Sturmian bounds for H₉⁸⁺ as a nonagon

Nuclei 1–9, each of charge 1, are fixed in order around a regular nonagon of side 1.5 about the origin of the xy plane, with 1 on the x axis. An electron in ℝ³, at distances r₁, …, r₉ from them, has H = −½Δ − 1/r₁ − … − 1/r₉ in atomic units. We enclose its ground energy E.

Bounds are rounded outwards (lower ones down, upper ones up). Gaps come from the printed bounds.

The point group D₉h makes all 9 sites equivalent. The table gives the distances Rᵢⱼ, the potential of the other charges Zⱼ, and ⟨H⟩ (rounded up) in each nucleus's own 1s orbital. Distances, overlaps and matrices are shown rounded, but used unrounded.
site | to 1–9 | Σ Zⱼ/Rᵢⱼ | 1s energy
1 | 1.5 (×2), 2.82 (×2), 3.80 (×2), 4.32 (×2) | 3.03 | −3.35
Site 1 gives E ≤ −3.35, and merging all 9 units of charge gives E ≥ −40.5.

In the inner product of −½Δ + k²/2, k/rᵢ = Σₙ Pᵢₙ/n, where Pᵢₙ projects on the n² Sturmians of shell n about site i (hydrogen orbitals, all with exponent k). So H ≥ −k²/2 exactly when K = Σ ZᵢPᵢₙ/n is at most k (Birman–Schwinger). Past shell N, replacing 1/n by 1/(N+1) raises K and gives a lower bound on E, while replacing it by 0 gives an upper bound. As Σₙ Pᵢₙ = 1, either leaves a finite matrix.

For N = 1, K ≤ 4.5 + ½Σ ZᵢPᵢ₁, and that sum's nonzero eigenvalues are those of Mᵢⱼ = S(Rᵢⱼ)Zⱼ, with the overlap S(R) = (1+kR)e^(−kR). For a positive v, the top one lies between the least and greatest (Mv)ᵢ/vᵢ (Collatz–Wielandt). At k = 5.1, S(1.5) = 0.0041 and the rest are under 0.0005. Each row sums to 1 + 2×0.0041 + …, which unrounded is at most 1.009. So K ≤ 4.5 + 1.009/2 ≤ 5.1, and E ≥ −13.005.
For the upper bound, K ≥ Σ ZᵢPᵢ₁. At k = 1.65, S(1.5) = 0.292, S(2.82) = 0.054, S(3.80) = 0.014 and S(4.32) = 0.0065. Each row sums to 1 + 2×0.292 + 2×0.054 + 2×0.014 + 2×0.0065, which unrounded is at least 1.733. So K reaches 1.733 ≥ 1.65, and E ≤ −1.36125.

For N = 2, K ≤ 3 + Σ Zᵢ(2Pᵢ₁/3 + Pᵢ₂/6). The ground state is positive, hence symmetric, which leaves 3 functions: the 1s, the 2s and the 2p that points away from the centroid, each summed over equivalent sites and divided by the root of their number. With w = kR, overlaps along a bond are e^(−w) times −2w²/3 (1s, 2s), 1+w−2w²/3+w³/3 (2s, 2s), 2w(1+w)/3 (1s, facing 2p), w(1+w−w²)/3 (2s, facing 2p), 1+w−w³/3 (parallel 2pσ) and 1+w+w²/3 (2pπ). At k = 3.75, let G be the Gram matrix, and d be 3.75 − 3 divided by 2Zᵢ/3 or Zᵢ/6. Then G ≤ diag(d) proves K ≤ k.
G | 1s | 2s | 2p | d
1s | 1.048 | −0.156 | −0.064 | 1.125
2s | −0.156 | 1.342 | 0.129 | 4.5
2p | −0.064 | 0.129 | 1.165 | 4.5
diag(d) − G has the positive pivots 0.0766, 2.84 and 3.26, so E ≥ −7.03125.

More shells, with k tuned, give these bounds in interval arithmetic. Only functions invariant under D₉h are needed, as the ground state is positive.
N | functions | tail 9/(N+1) | lower | upper | gap/(−E) | time
1 | 1 | 9/2 | −12.6 | −1.4 | 287% | 10 ms
2 | 3 | 3 | −6.88 | −2.04 | 124% | 10 ms
3 | 7 | 9/4 | −5.01 | −2.62 | 61% | 10 ms
4 | 13 | 9/5 | −4.32 | −3.15 | 30% | 10 ms
6 | 34 | 9/7 | −3.97 | −3.72 | 6.4% | 10 ms
8 | 70 | 1 | −3.921 | −3.864 | 1.5% | 20 ms
12 | 203 | 9/13 | −3.909 | −3.895 | 0.36% | 90 ms
16 | 444 | 9/17 | −3.9056 | −3.9001 | 0.14% | 0.3 s
20 | 825 | 3/7 | −3.9046 | −3.9017 | 0.074% | 1.0 s
From N = 12 to 20 the gap falls like N^−3.1. The upper bound passes site 1's −3.35 by N = 6. An uncertified Ritz calculation in 423 Gaussians gives −3.9035.

A cut only misprices the weight beyond it. Here, uncertified, are the N = 20 trial state's weights ⟨Pᵢₙ⟩ in percent, the Gaussians' ⟨1/rᵢ⟩ = −∂E/∂Zᵢ, and the same derivative of the N = 2 lower bound.
site | n=1 | 2 | 3 | 4 | 5 | 6 | n>6 | ⟨1/rᵢ⟩ | at N=2
1 | 7.4 | 12.5 | 16.1 | 17.4 | 16.4 | 14.2 | 16.0 | 0.500 | 1.44
So ⟨−½Δ⟩ ≈ −3.904 + 9×0.500 ≈ 0.60.

Multiplying every length by t, at N = 20, with the nuclear repulsion U ≥ 13.64/t:
t | E | gap/(−E) | E + U at least
0.25 | [−11.80056, −11.79957] | 0.0084% | 42.7
0.5 | [−6.9443, −6.9428] | 0.022% | 20.3
0.75 | [−4.9759, −4.9738] | 0.042% | 13.2
1 | [−3.9046, −3.9017] | 0.074% | 9.73
1.25 | [−3.2307, −3.2266] | 0.13% | 7.68
1.5 | [−2.7682, −2.7626] | 0.20% | 6.32
2 | [−2.1771, −2.1671] | 0.46% | 4.64
E rises with t (Lieb–Simon), so each row's lower bound holds out to the next, starting from −40.5 at t = 0. That keeps E + U above hydrogen's −0.5 for all t ≤ 2.